14 bosons in a double well with attraction: bounds from sums of squares

14 bosons share two modes, with hopping 2 and on-site interaction U = −1. S_z is half the population difference, and a constant is dropped. On the 15 states of S = 7, with [S_x, S_y] = iS_z,
H = −S_z² − 4 S_x.
Bound the lowest eigenvalue E.

Bounds are rounded outwards (lower ones down, upper ones up). Gaps and percentages come from the printed numbers, unless stated otherwise.

A coherent state along the unit vector n has ⟨S_x²⟩ = 45.5 n_x² + 3.5, so ⟨H⟩ = −45.5 n_z² − 28 n_x − 3.5. At n = (0.308, 0, √0.905136), E ≤ −53.30768. At the unrounded minimum the curvatures of ⟨H⟩/S are 11.7692 and 13.0000, so harmonic fluctuations would lower its −53.307692 by (√13.0000 − √11.7692)²/4, to −53.315342 (uncertified). With m the projection on the unrounded best n, the states m = 6 and 5 lie 12.4 and 23.1 above m = 7, and |⟨7|H|5⟩| ≈ 0.452. Mixing m ≥ 5 gives E ≤ −53.316603, m ≥ 3 gives E ≤ −53.316791 and m ≥ −1 gives E ≤ −53.316793.

Berezin–Lieb. H is an integral over coherent-state projectors, which resolve the identity, of a function found by S_x → 8 n_x and S_x² → 8·8.5 n_x² − 4. So E is at least that function's minimum on the sphere. The function is −68 n_z² − 32 n_x + 4. Adding 68 (n² − 1) and completing squares, E ≥ 4 − 68 − 16²/68 ≥ −67.76471.

Real squares. Adding 1 times the Casimir S_x² + S_y² + S_z² = 56 gives H + 56 = S_x² + S_y² − 4 S_x. Completing each square, E ≥ −56 − 2² ≥ −60.00000. Equality would need the sharp values S_x = 2 and S_y = 0, against ΔS_y ΔS_z ≥ |⟨S_x⟩|/2 = 1.

Complex squares are positive too, and bring in the commutators:
A = 1.0004 S_x − 1.99, A†A = 1.00080016 S_x² − 3.981592 S_x + 3.9601,
B = 0.0004 S_z − 0.02 iS_y, B†B = 0.0004 S_y² + 0.00000016 S_z² − 0.000008 S_x.
With 1.0004 times the Casimir,
H + 56.0224 = 1.0004 S_x² + 1.0004 S_y² + 0.0004 S_z² − 4 S_x = A†A/1.0004 + B†B/0.0004 + r S_y² − 1.99²/1.0004,
where r = 1.0004 − 0.02²/0.0004 ≈ 0.00040 > 0. So E ≥ −56.0224 − 1.99²/1.0004 ≥ −59.98092.

Diagonalization gives E ≤ −53.316818, which is about 0.00913 below the best coherent state's −53.307692. Gaps are shares of that 0.00913. The ground state's unrounded moments give ⟨A†A/1.0004⟩ ≈ 3.4, ⟨B†B/0.0004⟩ ≈ 3.3 and ⟨r S_y²⟩ ≈ 0.0013. The harmonic estimate is too high by 16%. The best sums of squares of polynomials of degree d in the spin give these bounds, beside the (uncertified) moments of their dual solutions. Each row has its own certificate, which isn't printed, so d = 1 can beat the rounded squares above.
d | operators | E ≥ | gap | ⟨S_x²⟩ | ⟨S_y²⟩ | ⟨S_z²⟩ | ⟨S_x⟩ | time
1 | 4 | −59.980869 | 72991% | 3.96 | 0.02 | 52.02 | 1.99 | 20 ms
2 | 9 | −53.325518 | 95% | 8.16 | 3.20 | 44.64 | 2.17 | 60 ms
3 | 16 | −53.317039 | 2.4% | 8.03 | 3.31 | 44.66 | 2.16 | 0.2 s
4 | 25 | −53.316824 | 0.066% | 8.03 | 3.31 | 44.66 | 2.16 | 0.4 s
exact | – | −53.316819 | – | 8.02 | 3.31 | 44.66 | 2.16 | –

For other spins, with the linear terms multiplied by S/7, the energy, that scale and each method's gap are below. The row S = 7 uses the figures above, and the others unrounded ones.
S | E ≤ | scale | Berezin–Lieb | real squares | d = 1 | d = 2
7/2 | −13.43150 | 0.0148 | 52030% | 22370% | 22258% | 71%
7 | −53.31681 | 0.00913 | 158246% | 73200% | 72991% | 95%
14 | −212.60736 | 0.0148 | 188710% | 90661% | 90522% | 43%
28 | −849.19040 | 0.0268 | 204459% | 100164% | 100084% | 20%